The third P° level of four bosons on a centre of charge 4, by projecting the repulsion

Four identical spinless bosons of unit mass and charge −1 move around a fixed charge Z = 4. In the continuum and in atomic units, H = Σᵢ(pᵢ²/2 − 4/rᵢ) + Σᵢ<ⱼ 1/rᵢⱼ. The sector P° has L = 1 and odd parity, with multiplets at E₁ ≤ E₂ ≤ …. Enclose E₃.

Bounds and ranges are rounded outwards (lower ends down, upper ends up), with the blocks' levels rounded down. The shares kept and each step's gap come from the printed numbers.

Without repulsion the orbitals lie at −8/n², and P° begins with 1s³2p at −26; 1s³3p at −24.889; 1s³4p at −24.5; 1s³5p at −24.32. So E₃ ≥ −24.5. As Z → ∞ the third level becomes 1s³4p. The hydrogenic Slater integrals of 1s³4p, in units of Z, are F⁰ = 5/8 for 1s²; F⁰ = 120149/1953125, G¹ = 270144/48828125 for 1s4p.

For a projector P on pair functions, Cauchy–Schwarz gives 1/r₁₂ ≥ P(P r₁₂ P)⁻¹P (Bazley). With a single function this replaces ⟨1/r₁₂⟩ by 1/⟨r₁₂⟩. At Z = 4 the six pairs of 1s³4p P° are:
pair | number | ⟨1/r₁₂⟩ | ⟨r₁₂⟩ | share kept
1s² S | 3 | F⁰ = 2.500 | 0.5469 | 73%
1s4p P° | 3 | F⁰ + G¹/3 = 0.2534 | 5.763 | 68%
Summed over pairs, that keeps 6.01 of a repulsion of 8.26.

Let P cover all pairs from 1s, 2p–4p, so that a boson outside this set feels no repulsion. Lower all omitted orbitals of each l to the first of them, written for instance ≥5p (Fox). This comparison Hamiltonian splits into blocks. The inner block, with all four in the set, has 21 states, starting at −18.612, −18.449 and −17.647. The others have infinitely degenerate levels. Here are the lowest few, one for each symmetry of the core, which is named by its largest component:
1s³ S + ≥5p: −18.482 − 8/25 ≥ −18.802
1s²2p P° + ≥2s: −14.689 − 8/4 ≥ −16.689
1s² S + ≥2s, ≥5p: −14.161 − 8/4 − 8/25 ≥ −16.481
The first undercuts −17.647, so E₃ ≥ −18.802.

Next we add hydrogenic shells or compact orbitals r^(l+j) exp(−8r), j = 0, 1, …, whose one-boson levels are also replaced by lower bounds. Compact (1,1) means one s and one p in all. At each step E₃ lies above the lesser of the two block columns, and below full CI in the same orbitals, all verified in interval arithmetic. Gaps are relative to 7.172, the best CI energy's rise above −24.5, and times leave out the integrals and the other moves.
step | added | states | inner block's third level | lowest other block | CI | gap | seconds | other moves tried, and their gaps
1 | 1s, 2p–4p | 21 | −17.647 | S + ≥5p at −18.802 | −14.633 | 58% | 0.07 | –
2 | 5p–6p | 80 | −18.483 | S + ≥7p at −18.643 | −16.500 | 30% | 0.02 | compact (1,1): 44%
3 | compact (1,1) | 276 | −17.865 | S + ≥7p at −18.024 | −16.781 | 17% | 0.07 | 7p–8p: 28%
4 | compact (2,2,1) | 1148 | −17.559 | S + ≥7p at −17.718 | −17.093 | 8.7% | 0.2 | 7p–8p: 16%
5 | compact (3,3,2,1) | 3726 | −17.438 | S + ≥7p at −17.598 | −17.222 | 5.2% | 1.8 | 7p–8p: 7.3%
6 | compact (5,4,3,2) | 10623 | −17.388 | S + ≥7p at −17.549 | −17.280 | 3.8% | 4.1 | 7p–8p: 3.8%
7 | 7p–8p | 16165 | −17.416 | S + ≥9p at −17.484 | −17.320 | 2.3% | 6.6 | –
8 | compact (7,6,5,4,3) | 83698 | −17.387 | S + ≥9p at −17.455 | −17.328 | 1.8% | 26 | 9p–10p: 1.8%
Step 2 moves the limiting block's ≥5p to ≥7p, worth 8(1/25 − 1/49) = 0.157, and the bound, now set by S + ≥7p, gains 0.159. Step 7 moves the limiting block's ≥7p to ≥9p, worth 8(1/49 − 1/81) = 0.0645, and the bound, now set by S + ≥9p, gains 0.065. The block S + ≥9p still limits the last step. Further shells weren't added, within the limits set on the ladder. Thus −17.455 ≤ E₃ ≤ −17.328, from step 8.

These diagnostics are uncertified, and use unrounded values. The last CI state's repulsion of 6.12 comes mainly from the pair symmetries below. The fourth column is the share that the projection misses in each step's own CI state. The last is how far the third inner level, whichever state that then is, falls if this symmetry's repulsion is dropped.
symmetry | pairs | repulsion | missed at steps 1–8 | fall
S | 2.99 | 5.90 | 26%, 26%, 6.5%, 2.7%, 1.8%, 1.4%, 1.4%, 0.94% | 6.64
P° | 3.00 | 0.221 | 31%, 2.1%, 2.2%, 2.0%, 1.9%, 1.7%, 0.59%, 0.41% | 0.484
In all 0.056 is missed, 98% of it in S pairs, against a last gap of 0.127 that includes a drop of 0.068 to the block S + ≥9p. Traces aside, the CI state (in brackets, the inner block's) has 2.993 (2.994) s and 1.007 (1.006) p bosons, and in unscreened orbitals it includes 49% (48%) 1s³7p, 16% (18%) 1s³8p, 9.0% (10%) 1s³6p and 7.9% (6.8%) 1s³5p.

The P° continuum starts at the lowest S level of three bosons, which a separate calculation puts in [−17.30, −17.29]. So E₃ is bound by 0.02 to 0.17. Step 8's other eigenvalues put E₁ in [−17.485, −17.421] and E₂ in [−17.455, −17.352]. With the inner block's next level in place of its third, the best step gives only E₄ ≥ −17.455, which proves no gap above E₃.

Beyond first order, Δ = E₃ + (49/32)Z² − 2.06508Z lies in [−1.216, −1.088]. Projection and CI at other charges give:
Z = 6 (1s, 2p–7p + 25 compact): E₃ in [−43.939, −43.827], Δ in [−1.205, −1.092]
Z = 10 (1s, 2p–5p + 25 compact): E₃ in [−133.803, −133.558], Δ in [−1.329, −1.083]